Classical spins with Kitaev, off-diagonal and compass terms on the fcc lattice, with J₁, K₁, Γ₁ and K₂

The infinite fcc lattice consists of the integer points (x, y, z) with x + y + z even, with metric R² = x² + y² + z². Each site has a classical unit vector S in three dimensions, and each pair of class 1 has the energy J₁ S·S′ + K₁ S_γS′_γ − Γ₁ n_αn_β(S_αS′_β + S_βS′_α) and each pair of class 2 has the energy K₂(n·S)(n·S′). For the separation (x, y, z) from S to S′, n is the shortest integer vector along it, γ is the axis on which n vanishes, and α, β are the axes on which n is not zero.

class | R² | example | pairs per site
1 | 2 | (0,0,0) to (1,1,0) | 6
2 | 4 | (0,0,0) to (2,0,0) | 3

Bound the ground-state energy per site, E₀, for (J₁, K₁, Γ₁, K₂) = (2, −3, −3, 2), (1, 2, −1, 1), (−2, 4, −3, −3) and (−1, 5, 3, 1).

Lower bounds given as decimals are rounded down. Gaps come from the printed bounds.

The Luttinger–Tisza method relaxes |S| = 1 on every site to ⟨|S|²⟩ = 1 on average. The energy is then a quadratic form in Fourier modes, so E₀ ≥ min λ(k), where λ is the lowest eigenvalue of Λ = ½ Σ M e^(ik·r), summed over the separations r, with M the matrix of a bond S·MS′. Here k·r = ux + vy + wz. The nonzero upper entries are
Λ(x,x) = 2J₁(cos u cos v + cos u cos w + cos v cos w) + 2K₁ cos v cos w + K₂ cos 2u
Λ(x,y) = 2Γ₁ sin u sin v
Λ(x,z) = 2Γ₁ sin u sin w
Λ(y,y) = 2J₁(cos u cos v + cos u cos w + cos v cos w) + 2K₁ cos u cos w + K₂ cos 2v
Λ(y,z) = 2Γ₁ sin v sin w
Λ(z,z) = 2J₁(cos u cos v + cos u cos w + cos v cos w) + 2K₁ cos u cos v + K₂ cos 2w

Symmetric points of the zone, with some exact eigenvalues, are:
k₁ = (0°, 0°, 0°): 6J₁ + 2K₁ + K₂ (×3)
k₂ = (180°, 0°, 0°): K₂ − 2J₁ − 2K₁ (×2), 2K₁ + K₂ − 2J₁
k₃ = (180°, 90°, 0°): −2J₁ − 2K₁ − K₂, K₂ − 2J₁ (×2)
k₄ = (90°, 90°, 90°): −2Γ₁ − K₂ (×2), 4Γ₁ − K₂

For (2, −3, −3, 2), the largest singular value of M is 5 in class 1 and 2 in class 2, so term by term E₀ ≥ −6·5 − 3·2 = −36.
In floating point, λ = 8, −8, −2, −14 at the symmetric points. The least found is −14, at k₄. A grid of N steps along each reciprocal period misses at most B(2π/N)²/8, where B sums bounds on Λ's second derivatives in those phases. With B = 39, the grids N = 8, 64, 8192 (refined only where needed, in interval arithmetic) each have the least λ = −14, and so prove E₀ ≥ −17.1, −14.047, −14.0001, in 0.2 s.
Collinear spins with periods (1,0,1), (0,1,1), (1,1,−2), pointing along [−1,−1,1] at (0,0,0); [1,1,−1] at (2,0,0), have energies per site, coupling by coupling, of (0, 0, −12, −2) and E = −14. So −14.0001 ≤ E₀ ≤ −14. Relative to the size of the upper bound, the gaps were 157% (terms) and 0.00071% (Luttinger–Tisza, all from the grid and rounding).

For (1, 2, −1, 1), the largest singular value of M is 3 in class 1 and 1 in class 2, so term by term E₀ ≥ −6·3 − 3·1 = −21.
Here λ = 11, −5, −7, −5 at the symmetric points. The least found is −7, at k₃. With B = 24, the grids N = 8, 64, 8192 each have the least λ = −7, and so prove E₀ ≥ −8.9, −7.029, −7.0001, in 0.4 s.
Collinear spins with periods (2,0,0), (0,2,0), (1,1,2), pointing along [0,0,1] at (0,0,0), (1,0,1); [0,0,−1] at (1,1,0), (0,1,1), have energies (−2, −4, 0, −1) and E = −7. So −7.0001 ≤ E₀ ≤ −7. The gaps were 200% (terms) and 0.0014% (Luttinger–Tisza, all from the grid and rounding).

For (−2, 4, −3, −3), the largest singular value of M is 5 in class 1 and 3 in class 2, so term by term E₀ ≥ −6·5 − 3·3 = −39.
Here λ = −7, −7, −1, −9 at the symmetric points. The least found is −9, at k₄. With B = 45, the grids N = 8, 64, 8192 each have the least λ = −9, and so prove E₀ ≥ −12.5, −9.055, −9.0001, in 0.8 s.
Collinear spins with periods (1,0,1), (0,1,1), (1,1,−2), pointing along [−1,−1,1] at (0,0,0); [1,1,−1] at (2,0,0), have energies (0, 0, −12, 3) and E = −9. So −9.0001 ≤ E₀ ≤ −9. The gaps were 333% (terms) and 0.0011% (Luttinger–Tisza, all from the grid and rounding).

For (−1, 5, 3, 1), the largest singular value of M is 4 in class 1 and 1 in class 2, so term by term E₀ ≥ −6·4 − 3·1 = −27.
Here λ = 5, −7, −9, −7 at the symmetric points. The least found is −9, at k₃. With B = 39, the grids N = 8, 64, 8192 each have the least λ = −9, and so prove E₀ ≥ −12.1, −9.047, −9.0001, in 1 s.
Collinear spins with periods (2,0,0), (0,2,0), (1,1,2), pointing along [0,0,−1] at (0,0,0), (0,1,1); [0,0,1] at (1,1,0), (1,0,1), have energies (2, −10, 0, −1) and E = −9. So −9.0001 ≤ E₀ ≤ −9. The gaps were 200% (terms) and 0.0011% (Luttinger–Tisza, all from the grid and rounding).